Order of two Bloch levels at P in a body-centred cubic lattice with space group Im3̄m

A particle in the infinite continuum has H = −∇² + V, with

V = −0.3 C₁ − 0.2 C₂
C₁ = cos 2x + cos 2y + cos 2z
C₂ = cos 3x cos y + cos 3x cos z + cyclic

Lengths are in units of a/2π and energies of (2πħ/a)²/2m, for a cube of side a. Reciprocal vectors G = (h, j, l) have integer entries with h + j + l even, and |G|² = h² + j² + l².

At Bloch vectors ±k, with k = (1/2, 1/2, 1/2), sector A is even under (x, y, z) → (−y, −x, z), (−z, y, −x) and (−x, y, z). Sector B is even under (x, y, −z) and (y, x, z), and odd under (−x, y, z). Bound their lowest levels, E_A and E_B, and Δ = E_B − E_A. “+ cyclic” adds the two images, under x → y → z → x, of all the terms before it in its sum.

Bounds are rounded outwards (lower ones down, upper ones up), and each term in a sum's upper bound is rounded up. Percentages, and bounds on Δ for this V, come from the printed numbers.

Term by term, V ≥ v = −(0.3×3 + 0.2×6) = −2.1.

Sector A has symmetrized waves of kinetic energy 0.75, 2.75, 4.75, …, of which six are needed.

function | kinetic energy t | mean square
f₁ = cos(x/2) cos(y/2) cos(z/2) | 0.75 | 1/8
f₂ = cos(3x/2) cos(y/2) cos(z/2) + cyclic | 2.75 | 3/8
f₃ = cos(5x/2) cos(y/2) cos(z/2) + cyclic | 6.75 | 3/8
f₄ = cos(5x/2) cos(3y/2) cos(z/2) + cos(5x/2) cos(y/2) cos(3z/2) + cyclic | 8.75 | 3/4
f₅ = cos(7x/2) cos(y/2) cos(z/2) + cyclic | 12.75 | 3/8
f₆ = cos(7x/2) cos(3y/2) cos(z/2) + cos(7x/2) cos(y/2) cos(3z/2) + cyclic | 14.75 | 3/4

C₁f₁ = (1/2) f₂ + (1/2) f₃
C₂f₁ = (1/2) f₃ + (1/4) f₄ + (1/2) f₅ + (1/4) f₆
Vf₁ = −0.15 f₂ − 0.25 f₃ − 0.05 f₄ − 0.1 f₅ − 0.05 f₆

So f₁ has energy θ = 0.75, and squared couplings (after normalization) w₂ = 0.15²×3 = 0.0675, w₃ = 0.25²×3 = 0.1875, w₄ = 0.05²×6 = 0.015, w₅ = 0.1²×3 = 0.03 and w₆ = 0.05²×6 = 0.015. W = V − v is nonnegative with mean 2.1 in f₁, so Cauchy–Schwarz gives W ≥ |Wf₁⟩⟨Wf₁|/⟨f₁, Wf₁⟩ (Aronszajn). This rank-one term lifts the lowest level of −∇² + v from −1.35 to at least E, for any E between that and the next level, 0.65, at which Σ w/(t + v − E) ≤ 2.1²/(E + 1.35) − 2.1. At E = 0.43 the left side is 0.0675/0.22 + 0.1875/4.22 + 0.015/6.22 + 0.03/10.22 + 0.015/12.22 ≤ 0.307 + 0.045 + 0.003 + 0.003 + 0.002 = 0.360 and the right is at least 0.377, so E_A ≥ 0.43. V averages −0.1 in f₂, so f₁ + u f₂ has energy (0.75 − 0.9 u + 7.95 u²)/(1 + 3 u²), and u = 0.078 gives E_A ≤ 0.72.

Sector B starts at t = 0.75, 2.75, 2.75, …, of which twelve are needed.

function | t | mean square
g₁ = sin(x/2) sin(y/2) cos(z/2) | 0.75 | 1/8
g₂ = sin(3x/2) sin(y/2) cos(z/2) + sin(x/2) sin(3y/2) cos(z/2) | 2.75 | 1/4
g₃ = sin(x/2) sin(y/2) cos(3z/2) | 2.75 | 1/8
g₄ = sin(5x/2) sin(y/2) cos(z/2) + sin(x/2) sin(5y/2) cos(z/2) | 6.75 | 1/4
g₅ = sin(x/2) sin(y/2) cos(5z/2) | 6.75 | 1/8
g₆ = sin(5x/2) sin(3y/2) cos(z/2) + sin(3x/2) sin(5y/2) cos(z/2) | 8.75 | 1/4
g₇ = sin(5x/2) sin(y/2) cos(3z/2) + sin(x/2) sin(5y/2) cos(3z/2) | 8.75 | 1/4
g₈ = sin(3x/2) sin(y/2) cos(5z/2) + sin(x/2) sin(3y/2) cos(5z/2) | 8.75 | 1/4
g₉ = sin(x/2) sin(y/2) cos(7z/2) | 12.75 | 1/8
g₁₀ = sin(7x/2) sin(3y/2) cos(z/2) + sin(3x/2) sin(7y/2) cos(z/2) | 14.75 | 1/4
g₁₁ = sin(7x/2) sin(y/2) cos(3z/2) + sin(x/2) sin(7y/2) cos(3z/2) | 14.75 | 1/4
g₁₂ = sin(3x/2) sin(y/2) cos(7z/2) + sin(x/2) sin(3y/2) cos(7z/2) | 14.75 | 1/4

C₁g₁ = −(1/2) g₂ + (1/2) g₃ + (1/2) g₄ + (1/2) g₅
C₂g₁ = −(1/2) g₅ − (1/4) g₆ − (1/4) g₇ + (1/4) g₈ − (1/2) g₉ + (1/4) g₁₀ + (1/4) g₁₁ + (1/4) g₁₂
Vg₁ = 0.15 g₂ − 0.15 g₃ − 0.15 g₄ − 0.05 g₅ + 0.05 g₆ + 0.05 g₇ − 0.05 g₈ + 0.1 g₉ − 0.05 g₁₀ − 0.05 g₁₁ − 0.05 g₁₂

Here θ = 0.75, and w₂ = 0.15²×2 = 0.045, w₃ = 0.15² = 0.0225, w₄ = 0.15²×2 = 0.045, w₅ = 0.05² = 0.0025, w₆ = 0.05²×2 = 0.005, w₇ = 0.05²×2 = 0.005, w₈ = 0.05²×2 = 0.005, w₉ = 0.1² = 0.01, w₁₀ = 0.05²×2 = 0.005, w₁₁ = 0.05²×2 = 0.005 and w₁₂ = 0.05²×2 = 0.005. Now W has mean 2.1, and E = 0.44 lies between −1.35 and 0.65. The sum is 0.0675/0.21 + 0.0475/4.21 + 0.015/6.21 + 0.01/10.21 + 0.015/12.21 ≤ 0.322 + 0.012 + 0.003 + 0.001 + 0.002 = 0.340, against 2.1²/1.79 − 2.1 ≥ 0.363, so E_B ≥ 0.44. V averages 0 in g₂, so g₁ + u g₂ has energy (0.75 + 0.6 u + 5.5 u²)/(1 + 2 u²), and u = −0.074 gives E_B ≤ 0.73.

So far −0.28 ≤ Δ ≤ 0.3, which leaves the order open. Now let P project on a sector's n functions of least kinetic energy, listed above or not. Ritz's upper bound ignores the rest. Schur's lower bound keeps the couplings to them, but lowers V to −2.1 among them. Aronszajn's lowers W = V + 2.1 ≥ 0 to WP(PWP)⁻¹PW, and also bounds the second level, which Temple's inequality needs.

sector | n | Ritz (upper) | Schur | Aronszajn | Temple | (upper − best lower)/splitting | time
A | 1 | 0.75 | 0.41 | 0.43 | −0.91 | 962% | 4 ms
A | 3 | 0.715 | 0.654 | 0.657 | 0.561 | 174% | 4 ms
A | 7 | 0.6779 | 0.6715 | 0.6716 | 0.6427 | 19% | 5 ms
A | 16 | 0.672508 | 0.672475 | 0.672475 | 0.672115 | 0.099% | 5 ms
A | 39 | 0.67247805 | 0.67247791 | 0.67247791 | 0.67247494 | 0.00042% | 8 ms
B | 1 | 0.75 | 0.42 | 0.44 | no bound | 932% | 3 ms
B | 3 | 0.718 | 0.700 | 0.700 | 0.668 | 54% | 3 ms
B | 8 | 0.7094 | 0.7048 | 0.7048 | 0.6902 | 14% | 4 ms
B | 22 | 0.705786 | 0.705750 | 0.705750 | 0.705486 | 0.11% | 5 ms
B | 50 | 0.70575497 | 0.70575423 | 0.70575423 | 0.70574364 | 0.0022% | 9 ms
B | 112 | 0.70575428 | 0.70575427 | 0.70575427 | 0.70575427 | 3.0×10⁻⁵% | 28 ms

Hence 0.03327622 ≤ Δ ≤ 0.03327637, and A is lower. Among all the levels at this k (uncertified), E_A is band 1 and E_B is shared by bands 2 to 4.

First-order perturbation theory gives Δ = 0, missing the splitting. Second order gives 0.75 − 0.0675/2 − 0.1875/6 − 0.015/8 − 0.03/12 − 0.015/14 ≈ 0.67955 for A, which is provably too high, by about 21% of |Δ|. For B it gives 0.75 − 0.0675/2 − 0.0475/6 − 0.015/8 − 0.01/12 − 0.015/14 ≈ 0.70455, which is provably too low, by about 3.6% of |Δ|.

By Hellmann–Feynman, ⟨C⟩ is a level's slope in that term's amplitude. Every term has mean 0 in f₁ and g₁. The means in the converged states are uncertified, and the last column is proved.

term | mean in state A | in state B | Δ without the term
C₁ | 0.39 | 0.27 | [0.00518, 0.00519]
C₂ | 0.23 | 0.03 | [−0.000001, 0.000001]